Self-gravitating matter in 3D: 30 fermions with 10, 10 and 10 in three internal states

In the 3D continuum, with ħ = G = m = 1, 30 fermions with 10, 10 and 10 in three internal states have H = Σ pᵢ²/2 − Σ 1/rᵢⱼ, with 435 pairs. Bound the lowest energy E at zero total momentum.

Final and intermediate bounds are rounded outwards (lower ones down, upper ones up). Gaps come from the printed bounds.

1. Pairs. Since Σ pᵢ² = Σ (pᵢ − pⱼ)²/30, H is 1/15 of a sum over pairs of −∇² − 15/r, whose lowest even and odd levels are −225/4 and −225/16. Ignoring the Pauli principle, E ≥ −29·(225/4) = −6525/4 ≥ −1631.3.
The swaps of internal states sum to at least the total content (column − row) of the Young diagram with rows 10, 10, 10, which is 45 + 35 + 25 = 105. So on average at least 270 pairs are odd in space, and E ≥ −(1/15)(165·(225/4) + 270·(225/16)) = −6975/8 ≥ −871.9.

2. Each particle as a nucleus. Following Lévy-Leblond, H = Σᵢ Σⱼ (pⱼ²/58 − 1/(2rᵢⱼ)) over j ≠ i. For each i the other 29 are independent fermions with levels −29/(8n²), where n = 1, 2, 3, … has 1, 4, 9, … orbitals.
For 30 choices of i they fill the shells as 3, 12, 14, and Σ 1/n² = 3 + 12/4 + 14/9 = 68/9.
So E ≥ −(29/8)·(30·(68/9)) = −2465/3 ≥ −821.7.

3. A determinant. Fill the unit oscillator's orbitals, labelled by Cartesian quanta: (0,0,0) (1,0,0) (0,1,0) (0,0,1) (2,0,0) (1,1,0) (1,0,1) (0,2,0) (0,1,1) (0,0,2) for three internal states. The pair distribution follows from the form factors ⟨a|e^(ik·r)|b⟩, quoted without e^(−x/2), where x = k²/2. Each mode contributes the Laguerre polynomial Lₙ(y) on the diagonal, and the squared modulus (m!/n!)y^(n−m)[Lₘ^(n−m)(y)]² between m < n quanta, with y half the square of that component of k.
Averaged over directions, the square of the diagonal form factors' sum is 900 − 900x + 315x² − 45x³ + 9x⁴/4.
Exchange removes the sum of all squared moduli, 10 + 5x² − x³ + x⁴/4 (each of three internal states).
Halving the rest, Σ⟨e^(ik·rᵢⱼ)⟩ = (435 − 450x + 150x² − 21x³ + 3x⁴/4)e^(−x). By Fourier transformation, xʲe^(−x) adds to ⟨rˢ⟩ the Gaussian's value times (−s/2)(1 − s/2)…(j − 1 − s/2).
In Σ⟨1/rᵢⱼ⟩ the powers of x count as 1, 1/2, 3/4, 15/8, … times √(2/π), which gives (435 − 225 + 225/2 − 315/8 + 315/64)·√(2/π) ≥ 229.82.
No particle can lose a quantum, so the centre of mass is in its ground state, and the relative motion has the oscillator energy 45 + 87/2 = 177/2, half of it kinetic.
The best dilation gives E ≤ −229.82²/177 ≤ −298.4. Jensen's inequality with Σ⟨rᵢⱼ²⟩ = 2655 would have given only −435³/(2655·177) ≤ −175.1.

Result: −821.7 ≤ E ≤ −298.4. Relative to the trial state's total binding, 298.4, the gaps are 447% (pairs), 192% (even and odd pairs) and 175% (Lévy-Leblond). As bosons in one Gaussian, the 30 would reach −(435·√(2/π))²/87 ≤ −1384.6, so the Pauli principle costs at least 562.9.